Be³⁺ at 0.6 bohr from a hard wall, in an electric field of 1.5, m = 1: a lower bound from the local energy, built term by term

An electron moves at distance r from a nucleus of charge 4 fixed at the origin. An electric field of 1.5 is parallel to z. A hard wall confines it to z ≥ −0.6. E is the lowest level with angular momentum 1 about the z axis. In atomic units
  H = −∇²/2 + V, with V = 3z/2 − 4/r.
A large variational calculation gives E ≈ −0.90731 (computed). The task is to prove a lower bound without a basis set.

The configurations are |z| ≤ r with z ≥ −0.6. The lowest state is unique and has no nodes beyond those that its symmetry forces, so it is χ times a function of r and z, where χ = x + iy. As ∇²χ = 0, ∇²(χf) = χΔf, where Δf = ∇²f + 2∇χ·∇f/χ. Then
  |∇r|² = 1, |∇z|² = 1, ∇r·∇z = z/r, Δr = 4/r, Δz = 0.

The local energy of φ = χ exp(−S) is
  W = Hφ/φ = V + ΔS/2 − |∇S|²/2.
For any state ψ of this form, integration by parts gives ⟨ψ|H − W|ψ⟩ = ∫|∇ψ − ψ∇φ/φ|²/2 ≥ 0, so E ≥ inf W (Barta's inequality). Here S must be finite inside the region. It may have cusps, but no kink across a surface, which would add a delta function to W. W is concave in the coefficients of S, so optimizing them is a convex problem with one constraint for each configuration, and only a few constraints are active. Adding a multiple of f to S changes W at the rate Δf/2 − ∇S·∇f. It can raise the best bound by at most its coefficient times the sum of these rates, weighted by the active constraints' Lagrange multipliers. Limits are for ε → 0⁺. Where W diverges, the constraint is that its leading coefficient is not negative, and the rates are those of that coefficient. The rates use the printed coefficients. Multipliers and optimized values are only computed. The multipliers add up to 1, apart from those where W diverges, and negligible ones are left out. “Proved” means that W ≥ the bound, with its denominators cleared, was verified rigorously for all configurations by Bernstein subdivision. Proved bounds are rounded down, and the gaps and their percentages come from the bounds and E as printed.

Start with S = αr + βz + γ ln(0.6 + z), for which
  W = 2(α − 2)/r − α²/2 + 3z/2 − γ/(2(0.6 + z)²) − (β + γ/(0.6 + z))²/2 − αz(β + γ/(0.6 + z))/r.
With γ = −0.5, β = 0.75 and α = 2.1, E ≥ −1.59 is proved, which leaves a gap of 0.68 to the computed E.
At the optimum, the active constraints are:
  (1) r = 1/ε + 0.1, z = 0.1 (far away, at 90° to +z): W → −α²/2 − β²/2 − 10βγ/7 − 50γ²/49 − 50γ/49 + 3/20, multiplier 0.44
  (2) r = 0.65, z = 0.65 (along +z): multiplier 0.31
  (3) r = 0.33, z = −0.33 (along −z): multiplier 0.25
Constraint (1) lies on r = 1/ε + z, where
  W → −α²/2 + 3z/2 − γ/(2(0.6 + z)²) − (β + γ/(0.6 + z))²/2.

Each new term comes from a scan of simple ones, with constants sized from the variational wave function. Every candidate in turn is added, with all the coefficients roughly optimized, and one is picked by how much of the gap it closes, with a penalty for a long Δf. The other candidates shown are sampled afterwards, favouring those that gain, but leaving out any that beat it or nearly tie. Pairs of the candidates shown are tried too, though some may be skipped. A pair is kept only if it looks clearly better than those tried that include the term picked and have no tiny coefficient. The search also tries dropping a term that it added earlier, or changing any constant in it. These tries are reported only when they are adopted.

Round 1. About 50 candidates are tried for a term δf, including these:
  f = z²/(0.5 + r²), Δf = 2/(0.5 + r²) − 18z²/(0.5 + r²)² + 8r²z²/(0.5 + r²)³.
  f = z², Δf = 2. It makes ε²W → −2δ² at r = 1/ε, z = 1/ε, so δ = 0.
  f = z³/(3 + r)², Δf = 6z/(3 + r)² − 20z³/(r(3 + r)³) + 6z³/(3 + r)⁴.
  f = 1/(0.5 + r + z), Δf = −16/(r(1 + 2r + 2z)³).
With all the coefficients optimized again:
  f | rates at (1), (2), (3) | weighted sum | best δ | bound
  z²/(0.5 + r²) | 0, −4.3, −3.6 | −2.2 | −0.41 | −1.23
  z³/(3 + r)² | 0, −0.14, 0.027 | −0.037 | −1.7 | −1.52
  1/(0.5 + r + z) | 0, 1.2, −24 | −5.6 | −0.25 | −1.17
Keep 1/(0.5 + r + z), so that S = αr + βz + γ ln(0.6 + z) + δ/(0.5 + r + z).
With δ = −0.24, γ = −0.8, β = 0.72 and α = 2.03, E ≥ −1.19 is proved, which leaves a gap of 0.28.
At the optimum, the active constraints are:
  (1) r = 0.58, z = 0.58 (along +z): multiplier 0.43
  (2) r = 0.67, z = −0.29 (at 116° to +z): multiplier 0.33
  (3) r = 1/ε + 0.1, z = 0.1 (far away, at 90° to +z): W → −α²/2 − β²/2 − 10βγ/7 − 50γ²/49 − 50γ/49 + 3/20, multiplier 0.24
Constraint (1) lies on r = z, where
  W = 2(α − 2)/z + 3z/2 − 2δ/(z(0.5 + 2z)²) + 4δ/(0.5 + 2z)³ − γ/(2(0.6 + z)²) − (α + β − 2δ/(0.5 + 2z)² + γ/(0.6 + z))²/2.

Round 2. About 45 candidates are tried for a term ηf, including these:
  f = ln(0.3 + r − z), Δf = 4/(r(0.3 + r − z)) − 2/(0.3 + r − z)² + 2z/(r(0.3 + r − z)²).
  f = ln(0.5 + r² − z²), Δf = 8/(0.5 + r² − z²) − 4r²/(0.5 + r² − z²)² + 4z²/(0.5 + r² − z²)².
  f = z²/(0.3 + r)², Δf = 2/(0.3 + r)² − 16z²/(r(0.3 + r)³) + 6z²/(0.3 + r)⁴.
  f = z³/(0.3 + r)², Δf = 6z/(0.3 + r)² − 20z³/(r(0.3 + r)³) + 6z³/(0.3 + r)⁴.
One more from the sample is left out, because its weighted sum of rates is unreliable.
With all the coefficients optimized again:
  f | rates at (1), (2), (3) | weighted sum | best η | bound
  ln(0.3 + r − z) | 11, −3.0, 0 | 3.7 | 0.024 | −1.133
  ln(0.5 + r² − z²) | 8, 0.70, 0 | 3.7 | 0.031 | −1.123
  z²/(0.3 + r)² | −5.0, −0.78, 0 | −2.4 | −0.038 | −1.119
  z³/(0.3 + r)² | −3.4, −0.082, 0 | −1.5 | −0.033 | −1.141
Keep z²/(0.3 + r)², so that S = αr + βz + γ ln(0.6 + z) + δ/(0.5 + r + z) + ηz²/(0.3 + r)².
With η = −0.04, δ = −0.2, γ = −0.83, β = 0.8 and α = 1.99, E ≥ −1.13 is proved, which leaves a gap of 0.22.
At the optimum, the active constraints are:
  (1) r = 0.95, z = 0.16 (at 80° to +z): multiplier 0.86
  (2) r = 0.7, z = 0.5 (at 44° to +z): multiplier 0.1
  (3) r = 0.47, z = −0.47 (along −z): multiplier 0.04
Constraint (3) lies on r = −z, where
  W = −2(α − 4δ − 2)/z + 3z/2 + 100η/(3 − 10z)² + 8000ηz/(3 − 10z)³ + 30000ηz²/(3 − 10z)⁴ − γ/(2(0.6 + z)²) − (α − β − 200ηz/(3 − 10z)² − 2000ηz²/(3 − 10z)³ − γ/(0.6 + z))²/2.

Round 3. Try other constants in the term 1/(0.5 + r + z), written as 1/(k + r + z):
  k = 0.1: −1.104
  k = 0.2: −1.081
  k = 1: −1.182
  k = 3: −1.197
Keep k = 0.2, so that S = αr + βz + γ ln(0.6 + z) + δ/(0.2 + r + z) + ηz²/(0.3 + r)².
With η = −0.12, δ = −0.08, γ = −0.91, β = 0.96 and α = 2.04, E ≥ −1.087 is proved, which leaves a gap of 0.18.

So far, S = 2.04r + 0.96z − 0.91 ln(0.6 + z) − 0.08/(0.2 + r + z) − 0.12z²/(0.3 + r)²
gives E ≥ −1.087. The gap is 26% of the first one.

The search went further. Those steps are left out, as each gained little or was not proved, but they did lead to a better bound. The best one proved is E ≥ −1.072, which leaves a gap of 0.16, and comes from
  S = 2.03r + 0.99z − 0.99 ln(0.6 + z) − 0.07/(0.2 + r + z) − 0.1z²/(0.3 + r)² − 0.09/(0.9 + z).